Temple and Schur bounds for Mn₄ as a cubane

All 4 sites are Mn³⁺ (s = 2). H = Σ J Sᵢ·Sⱼ over 6 bonds (model values, cm⁻¹):
J = 12 on 1–3
J = 10 on 1–2, 2–4, 3–4
J = −8 on 1–4
J = −7 on 2–3
Bound E(S), the lowest energy of total spin S, and find the ground state's spin.

Bounds are rounded outwards (lower ones down, upper ones up), and the squared elements w and the terms of Schur's sum are rounded up. Errors and differences come from the printed numbers.

With S(…) summing spins, H is H₀ = −8 S₁·S₄ − 7 S₂·S₃ + 10 S(1,4)·S(2,3) plus V = 2 S₁·S₃. If S(1,4) and S(2,3) have spins a and b, H₀ has Kambe's levels ε = −9 a(a+1) − 8.5 b(b+1) + 5 S(S+1) + 90. Also 2 S₁·S₃ ≥ −2×2×(2 + 1) = −12.

By Weyl, a sector's nth level is at least its nth ε − 12; ρ is this bound for n = 2. Its first Kambe state has ⟨H⟩ = η ≥ E, where each bond of V adds J × projection factors × the dot product of the groups it joins. V's squared elements w to other states follow from 6j symbols, and only nonzero ones are listed. Temple gives E ≥ η − Σw/(ρ − η) if η < ρ. The Schur complement gives E ≥ L if L < ρ and Σ w/(ε − 12 − L) ≤ η − L.

S = 0, 5 multiplets: (a, b) = (4, 4) at ε = −260, (3, 3) at −120, (2, 2) at −15, (1, 1) at 55, …
  η = −260 + 2×(1/2)×(1/2)×(−20) = −270, and ρ = −132.
  To (3, 3) at −120: w = 2²×9/7 < 5.143
  Temple: E ≥ −270 − 5.143/138 ≥ −270.0373.
  Schur: L = −270.0373 works, as 5.143/138.0373 ≤ 0.03726 ≤ 0.0373.

S = 1, 12 multiplets: (a, b) = (4, 4) at ε = −250, (4, 3) at −182, (3, 4) at −178, (3, 3) at −110, …
  η = −250 + 2×(1/2)×(1/2)×(−19) = −259.5, and ρ = −194.
  To (4, 3) at −182: w = 2²×5/16 = 1.25
  To (3, 4) at −178: w = 2²×5/16 = 1.25
  To (3, 3) at −110: w = 2²×135/112 < 4.822
  Temple: E ≥ −259.5 − 7.322/65.5 ≥ −259.6118.
  Schur: L = −259.5721 works, as 1.25/65.5721 + 1.25/69.5721 + 4.822/137.5721 ≤ 0.01907 + 0.01797 + 0.03506 = 0.0721 ≤ 0.0721.

Diagonalization certifies −270.035722 ≤ E(0) ≤ −270.035721. Errors from that upper end, relative to η − E ≈ −270 + 270.035721 = 0.035721, with Schur and Ritz keeping the lowest Kambe states exactly:
  Weyl: ≥ −272 (5499%)
  Temple: ≥ −270.0373 (4.4%)
  1 state: ≥ −270.0373 (4.4%), ≤ −270 (100%)
  2 states: ≥ −270.035723 (<0.01%), ≤ −270.035705 (0.045%)
Second-order perturbation theory, −270 − 5.143/140 ≈ −270.0367, is too low by 2.7% of η − E.

For other spins Weyl gives E(2) ≥ −242 from (4, 4), E(3) ≥ −212 from (4, 4), E(4) ≥ −172 from (4, 4), and no less for the rest. So S = 0 is lowest, by between −259.5721 + 270.035721 = 10.463621 and −259.5 + 270.035722 = 10.535722 cm⁻¹.